Sums of squares for a spin-½ chain with XZ and YY terms

Each site n ∈ ℤ has a spin ½, with Pauli matrices Xₙ, Yₙ, Zₙ, and

H = Σₙ [XₙZₙ₊₁ + 0.25 YₙYₙ₊₁].

Bound the ground-state energy per site, e, by writing H as a constant plus squares.

Bounds are rounded outwards (lower ones down, upper ones up), but values after ≈ are rounded to the nearest. Gaps come from the printed numbers, unless stated otherwise.

Term by term, e ≥ −1.25. Anticommuting terms do better, with a term shared among its translates where that helps: (0.5X₁Z₂ + 0.5X₂Z₃)² = 0.5, which leaves 0.25Y₁Y₂, so e ≥ −√0.5 − 0.25 ≥ −0.958.

A square A†A has a nonnegative mean, and a Pauli string's lies in [−1, 1]. Write ≃ for equality once summed over translates.
A = 3X₂Z₃ − 2Y₂Y₃ − 2Z₁Z₃ has A†A = 17 − 12Z₁X₂ − 12Z₂X₃ ≃ 17 − 24Z₁X₂.
B = 10 + 7X₁Z₂ + 5X₂Z₃ + 3Y₂Y₃ has B†B = 183 + 140X₁Z₂ + 100X₂Z₃ + 60Y₂Y₃ + 30Z₂X₃ ≃ 183 + 240X₁Z₂ + 60Y₁Y₂ + 30Z₁X₂.
The summand of H is then ≃ (1/192) A†A + (1/240) B†B − 817/960, so e ≥ −817/960 ≈ −0.8510.

Matrix-product states of bond dimension χ give e ≤ −0.732 (χ = 2), −0.748 (χ = 4), −0.750 (χ = 8) and −0.751 (χ = 16 to 32). From its unrounded means, the best has ⟨A†A⟩ = 2.2 and ⟨B†B⟩ = 21.3. With their weights these contribute 0.011 + 0.089 = 0.100, which up to rounding is its excess over −817/960. The best product state found has −0.500, which puts the correlation energy at about 0.251. Gaps to −0.751 below are fractions of that.

A semidefinite program finds the best squares built from all strings, of limited length, in a window of sites, with leftover terms of H bounded by their size:

most factors | most sites spanned | window | strings | e ≥ | gap | time
1 | 1 | 4 | 13 | −1.25 | 199% | 0.01 s
1 | 1 | 12 | 37 | −1.25 | 199% | 0.02 s
2 | 2 | 4 | 40 | −0.844 | 37% | 0.01 s
2 | 2 | 10 | 112 | −0.790 | 16% | 0.05 s
2 | 3 | 6 | 100 | −0.796 | 18% | 0.04 s
3 | 3 | 4 | 112 | −0.844 | 37% | 0.03 s
3 | 3 | 6 | 208 | −0.790 | 16% | 0.1 s
2 | 3 | 10 | 184 | −0.782 | 12% | 0.2 s
3 | 3 | 8 | 304 | −0.773 | 8.8% | 0.6 s
3 | 3 | 12 | 496 | −0.764 | 5.2% | 5 s
3 | 4 | 6 | 397 | −0.790 | 16% | 0.4 s
4 | 4 | 6 | 640 | −0.790 | 16% | 2 s

So −0.764 ≤ e ≤ −0.751. The lower bound comes from the row (3, 3, 12), by a separate certificate that is not printed. The row (2, 3, 10) falls from −0.782 to −0.808 when the squares may not use Xₙ anywhere, −0.808 without Zₙ, −0.784 without Yₙ, −0.783 without YₙZₙ₊₁ and −0.783 without XₙYₙ₊₁. Dropping XₙXₙ₊₁, ZₙZₙ₊₁ or ZₙXₙ₊₁ alone widens its unrounded gap by under 2%. Other strings, which it uses no more than these, were not tested.

uncertified mean | best row's optimum | trial state
XₙZₙ₊₁ | −0.635 | −0.625
YₙYₙ₊₁ | −0.512 | −0.505
ZₙXₙ₊₁ | 0.616 | 0.618